The low levels of Be₂He₂H₂¹³⁺ as an evenly spaced chain

Nuclei 1–6, of charges 1, 4, 2, 2, 4, 1, are fixed on the z axis at 0, 0.5, 1, 1.5, 2 and 2.5. An electron in ℝ³, at distances r₁, …, r₆ from them, has H = −½Δ − 1/r₁ − 4/r₂ − 2/r₃ − 2/r₄ − 4/r₅ − 1/r₆ in atomic units. Which levels lie below −8.405, and in what order?

Bounds are rounded outwards (lower ones down, upper ones up). Gaps come from the printed bounds.

The point group D∞h makes the sites within {1,6}, {2,5} and {3,4} equivalent. Sectors with axial angular momentum 0, 1, 2 are σ, π, δ, and g or u is the parity; πu and πg are 2-fold. The second level of σg is called 2σg. One s orbital on each of the 6 sites spans 3×σg and 3×σu, and the 18 p orbitals span 3×σg, 3×σu, 3×πu and 3×πg.

The table gives the distances Rᵢⱼ and, from their unrounded values, the potential of the other charges Zⱼ and ⟨H⟩ (rounded up) in each nucleus's own 1s orbital.
site | to 1 | to 2 | to 3 | to 4 | to 5 | to 6 | Σ Zⱼ/Rᵢⱼ | 1s energy
1 | 0 | 0.5 | 1 | 1.5 | 2 | 2.5 | 13.7 | −8.99
2 | 0.5 | 0 | 0.5 | 1 | 1.5 | 2 | 11.2 | −18.8
3 | 1 | 0.5 | 0 | 0.5 | 1 | 1.5 | 17.7 | −16.1

By Birman–Schwinger, the levels below −(4.1)²/2 are as many as the eigenvalues above 4.1 of Σ ZᵢPᵢₙ/n, where Zᵢ is site i's charge and Pᵢₙ projects on its shell n of Sturmians (hydrogen orbitals with exponent 4.1) in the inner product of −½Δ + 8.405. Past shell N, replacing 1/n by 0 can only lower that count, and by 1/(N+1) only raise it. The larger count is finite once 14/(N+1) < 4.1, from N = 3 on. Interval arithmetic gives these numbers of levels in each sector, and of states in all:
N | σg | σu | πu | πg | others | states | time
2 | ≥1 | ≥1 | ≥0 | ≥0 | ≥0 | ≥2 | 8 ms
3 | 2–5 | 1–4 | 0–2 | 0–1 | 0 | 3–15 | 20 ms
4 | 2–4 | 1–3 | 1 | 0–1 | 0 | 5–11 | 30 ms
6 | 3 | 2–3 | 1 | 1 | 0 | 9–10 | 40 ms
8 | 3 | 2 | 1 | 1 | 0 | 9 | 60 ms
Once angular momentum 3 has no level, the centrifugal term empties all higher ones. So exactly 9 states, not counting spin, lie below −8.405.

Moving the exponent from 4.1 until a count changes encloses each level E.
level | N=4 (70 ms) | N=8 (0.1 s) | N=20 (1.5 s) | functions | last gap/(−E)
1σg | [−21.8, −17.7] | [−20.32, −19.79] | [−20.149, −20.108] | 630 | 0.2%
2σg | [−16.3, −10.9] | [−14.85, −14.08] | [−14.614, −14.564] | 630 | 0.3%
3σg | [−10.6, −7.6] | [−9.33, −8.95] | [−9.194, −9.168] | 630 | 0.3%
1σu | [−21.3, −15.6] | [−19.35, −18.50] | [−19.081, −19.018] | 630 | 0.3%
2σu | [−11.9, −6.2] | [−10.13, −9.55] | [−9.996, −9.981] | 630 | 0.2%
1πu | [−11.6, −9.8] | [−11.212, −11.126] | [−11.1951, −11.1935] | 570 | 0.01%
1πg | [−10.2, −6.7] | [−9.31, −9.09] | [−9.2614, −9.2572] | 570 | 0.05%
Of 17 pairs of levels in different sectors, these columns order 7, 16 and 17. N = 20 proves 1σg < 1σu < 2σg < 1πu < 2σu < 1πg < 3σg.

The first excitation, to 1σu, costs between 1.02 and 1.14.

With all lengths times 0.5, N = 20 gives 1σg in [−31.550, −31.536], 1σu in [−25.654, −25.627], 2σg in [−15.607, −15.592], 1πu in [−15.67946, −15.67872], 2σu in [−10.836, −10.820], 1πg in [−10.7924, −10.7907] and 3σg in [−12.191, −12.174]. So on the way 2σg crosses 1πu, 2σu crosses 3σg and 1πg crosses 3σg.